Three different atoms in a one-dimensional trap

Atoms A, B and C of masses 1, 4 and 1 move on a continuous line, each in a harmonic trap with ħ = ω = 1. Pairs repel by gδ(x − x′), with g(AB) = 1, g(AC) = 0.5 and g(BC) = 0.5. E is the lowest level of odd parity of the internal motion, without the centre of mass's ½.

Bounds are rounded outwards (lower ones down, upper ones up). Gaps come from the printed numbers.

In mass-scaled coordinates this is a plane oscillator, where a pair of reduced mass μ makes a δ line of strength γ = g√μ: 1√(4/5) = 0.89443 for AB, 0.5√(1/2) = 0.35355 for AC and 0.5√(4/5) = 0.44721 for BC. Each ordering fills a wedge of angle φ, with cos²φ = (4/5) × (1/2)/1² = 2/5 (50.768°) for BAC, cos²φ = (4/5) × (4/5)/4² = 1/25 (78.463°) for ABC and cos²φ = (1/2) × (4/5)/1² = 2/5 (50.768°) for ACB. Free levels are 2, 2, 4, 4, 4, 4, 6, 6, …, and hard cores on all three pairs give 1 + 180°/78.463° in ABC, so 2 ≤ E ≤ 3.295.

In the free states with (1, 0) and (0, 1) quanta along and across AB, √π V = 0.89443 × [[1, 0], [0, 0]] + 0.35355 × [[2/5, 0.4899], [0.4899, 3/5]] + 0.44721 × [[1/25, −0.1960], [−0.1960, 24/25]] ≈ [[1.054, 0.086], [0.086, 0.641]], with eigenvalues 0.624 and 1.071, so first order estimates 2 + 0.624/√π = 2.352.

Weinstein weakens each line by letting it act on only n Hermite modes. With G their free resolvent, each negative eigenvalue of 1/γ + G(ε) is a level lifted above ε. Take ε = 2.3 and the mode x exp(−x²/2), which leaves 0.8 for the motion across. On one line G = Γ(−0.15)/2Γ(0.35) = −1.4564. Between lines whose directions differ by θ, √π G = Σⱼ C(2j, j) 4⁻ʲ cos²ʲ⁻¹θ (cos²θ − 2j sin²θ)/(2j + 2 − ε):
AB and AC, θ = 50.768°: √(2/5) × [−1/0.3 − (2/5)/1.7 − (3/10)/3.7 − (4/25)/5.7 − (77/1000)/7.7 + …], so the whole series gives G = −1.3180
AB and BC, θ = 78.463°: √(1/25) × [−1/0.3 − (47/50)/1.7 − (57/1000)/3.7 − 0.00286/5.7 − 0.000134/7.7 + …], so G = −0.4403
AC and BC, θ = 180° − 50.768°: −√(2/5) × [−1/0.3 − (2/5)/1.7 − (3/10)/3.7 − (4/25)/5.7 − (77/1000)/7.7 + …], so G = 1.3180.
On AB, AC and BC, 1/γ + G = [[1.1180 − 1.4564, −1.3180, −0.4403], [−1.3180, 2.8284 − 1.4564, 1.3180], [−0.4403, 1.3180, 2.2361 − 1.4564]], with eigenvalues −1.10, −0.042 and 2.95. Of two free levels under 2.3, none can stay, so E ≥ 2.3. At 2.35, [[−0.063, −1.151, −0.388], [−1.151, 1.647, 1.151], [−0.388, 1.151, 1.055]] lifts one of two, too few.

Rayleigh–Ritz with polynomials in each wedge's polar coordinates gives upper bounds. Gaps are relative to the shift from 2, about 0.305.
n | trial functions | lower | upper | gap | time
1 | 6 | 2.305 | 2.324 | 6.2% | 0.12 s
2 | 18 | 2.30528 | 2.30571 | 0.14% | 0.13 s
4 | 60 | 2.3053234 | 2.3053303 | 0.0023% | 0.16 s
8 | 126 | 2.30532868 | 2.30532969 | 0.00033% | 0.24 s
So 2.30532868 ≤ E ≤ 2.30532969. Eight modes give 2.067 without AB (whose trial ⟨V⟩ is 0.025), 2.191 without AC (whose trial ⟨V⟩ is 0.049) and 2.080 without BC (whose trial ⟨V⟩ is 0.187).

The same methods enclose the other low levels of this symmetry.
level | free | bounds (lower at n = 8) | all cores hard
second | 2 | [2.478276, 2.478282] | 1 + 180°/50.768° ≈ 4.546 in BAC
third | 4 | [4.078212, 4.078213] | 1 + 180°/50.768° ≈ 4.546 in ACB
fourth | 4 | [4.271943, 4.271947] | 3 + 180°/78.463° ≈ 5.294 in ABC
fifth | 4 | [4.392018, 4.392026] | 1 + 360°/78.463° ≈ 5.588 in ABC
sixth | 4 | [4.456942, 4.456949] | 3 + 180°/50.768° ≈ 6.546 in BAC

Scaling all couplings:
g(AB), g(AC), g(BC) | lower at n = 16 | upper
0.1, 0.05, 0.05 | 2.0347366 | 2.0347367
0.5, 0.25, 0.25 | 2.1640933 | 2.1640934
2, 1, 1 | 2.5275047 | 2.5275055
10, 5, 5 | 3.0711062 | 3.0711107